Bounds from concavity in the extended Hubbard model on a chain with hexagons and five sites per cell at n = 1

Spin-½ electrons move on an infinite one-dimensional lattice with sites A, B, C, D and E in each cell. Each cell's bonds, with the far end's cell offset in brackets, are of four types:
  α: A–B, E–B(1)
  β: A–E
  γ: B–D
  δ: C–E, A–C(1)
Coordination numbers are 3 for A, B and E, 2 for C, and 1 for D.

  H = Σ_bonds [−t T_ij + V q_i q_j] + Σ_sites (U/2) q_i²,

with T_ij = Σ_σ (c†_iσ c_jσ + h.c.) and q_i = n_i − 1. Here t = 1, V = 1 and U = 8. There is n = 1 electron per site, and e is the ground-state energy per site. What do energy bounds at other values of V prove about w = ⟨∂H/∂V⟩ per site, in any ground state at V = 1?

Bounds on e and w are rounded outwards (lower ones down, upper ones up). Gaps come from the printed numbers.

Here w = 0.4⟨q_i q_j on α bonds⟩ + 0.2⟨q_i q_j on β bonds⟩ + 0.2⟨q_i q_j on γ bonds⟩ + 0.4⟨q_i q_j on δ bonds⟩, averaged over equivalent terms. The ground state at V = 1 is a trial state at any other V, so e(V) ≤ e(1) + (V − 1)w. A lower bound at a larger V therefore limits w from below, and one at a smaller V from above.

Lower bounds come from Anderson's argument. In a symmetry-averaged state equivalent terms have equal means, so one cell of H has the same mean as any cluster operator h with the same total coefficient for each type of term. That mean is at least the lowest level of h over all particle numbers, or the sum of these if several clusters share h. The equivalent sites are A ~ E. The coefficients are optimized on the sites A0 B0 E0 C1 (I) and E0 A1 B1 D1 (II), and then on A0 A1 C1 E1 A2 B2 D2, there with T_ij and S_i·S_j allowed on further pairs (S_i the spin at i), in 1 s a point. Sites are named by position, so B1 is site B of cell 1. Upper bounds are from matrix-product states of bond dimension up to 56. The gap between the two is given relative to the energy that the upper bound gains over uncorrelated sites, filled at random so as to minimize just the on-site terms. These have energy 0.

At V = 1, with sites numbered from 1 as listed, the coefficients on four sites round to
  h on I = −1.04 T_12 − T_13 − 2 T_14 + 8 q_1² − 0.01 q_3² + 0.06 q_2² + 4 q_4² + q_1 q_2 + q_1 q_3 + 2 q_1 q_4.
  h on II = −0.96(T_13 + T_23)/2 − T_34 + 0.01(q_1² + q_2²)/2 + 3.94 q_3² + 4 q_4² + (q_1 q_3 + q_2 q_3)/2 + q_3 q_4.
With 0, 1, 2, … electrons the lowest levels are about 16.05, 3.28, −1.70, −1.905, −1.905, −1.905, −1.70, 3.28, 16.05 on I; 9.95, 3.32, −0.64, −0.763, −0.761, −0.763, −0.64, 3.32, 9.95 on II. The proved minima give e ≥ [−1.9054 − 0.7629]/5 ≥ −0.534.

At V = 2, the coefficients on four sites round to
  h on I = −1.05 T_12 − T_13 − 2 T_14 + 7.85 q_1² + 0.08 q_3² + 0.15 q_2² + 4 q_4² + 2.13 q_1 q_2 + 2 q_1 q_3 + 4 q_1 q_4.
  h on II = −0.95(T_13 + T_23)/2 − T_34 + 0.07(q_1² + q_2²)/2 + 3.85 q_3² + 4 q_4² + 1.87(q_1 q_3 + q_2 q_3)/2 + 2 q_3 q_4.
The levels are about 20.21, 3.62, −2.11, −2.214, −2.215, −2.214, −2.11, 3.62, 20.21 on I; 11.79, 3.56, −0.71, −0.853, −0.853, −0.853, −0.71, 3.56, 11.79 on II. The proved minima give e ≥ [−2.2149 − 0.8534]/5 ≥ −0.614.

The table's other lower bounds, including all those on 7 sites, come from separate certificates that are not shown. Unless stated otherwise, what follows uses the better lower bound in each row.
V | lower bound, 4 sites | lower bound, 7 sites | upper bound | gap
0 | −0.473 | −0.400 | – | –
0.25 | −0.487 | −0.411 | – | –
0.5 | −0.501 | −0.423 | −0.384 | 10%
0.75 | −0.517 | −0.435 | – | –
1 | −0.534 | −0.449 | −0.406 | 11%
1.5 | −0.571 | −0.478 | – | –
2 | −0.614 | −0.514 | −0.458 | 12%
3 | −0.747 | −0.618 | – | –
4 | −1.225 | −1.114 | – | –

The chords from V = 1 are:
  to 0: w ≤ (−0.406 + 0.400) ≤ −0.006
  to 0.25: w ≤ (−0.406 + 0.411)/0.75 ≤ 0.007
  to 0.5: w ≤ (−0.406 + 0.423)/0.5 ≤ 0.034
  to 0.75: w ≤ (−0.406 + 0.435)/0.25 ≤ 0.116
  to 1.5: w ≥ (−0.478 + 0.406)/0.5 ≥ −0.144
  to 2: w ≥ (−0.514 + 0.406) ≥ −0.108
  to 3: w ≥ (−0.618 + 0.406)/2 ≥ −0.106
  to 4: w ≥ (−1.114 + 0.406)/3 ≥ −0.236
So −0.106 ≤ w ≤ −0.006, from V = 3 and 0. The trial state has −0.046 (uncertified). With four sites the range is −0.171 to 0.067. The short chord to 1.5 is not the best, and over so small a step the gap 0.043 amounts to 0.086 in w.

At V = 0.5 the best chords go to 2 and 0: w ≥ (−0.514 + 0.384)/1.5 ≥ −0.087 and w ≤ (−0.384 + 0.400)/0.5 ≤ 0.032, against −0.041 in the trial state.
At V = 2 the best chords go to 3 and 0: w ≥ (−0.618 + 0.458) ≥ −0.160 and w ≤ (−0.458 + 0.400)/2 ≤ −0.029, against −0.060 in the trial state.
These two ranges overlap, so they do not prove that w changes at all. Concavity also fills in the table: e(1.25) is at least the average of −0.449 and −0.478, so at least −0.464, and at most −0.406 + 0.25 × (−0.006) ≤ −0.407.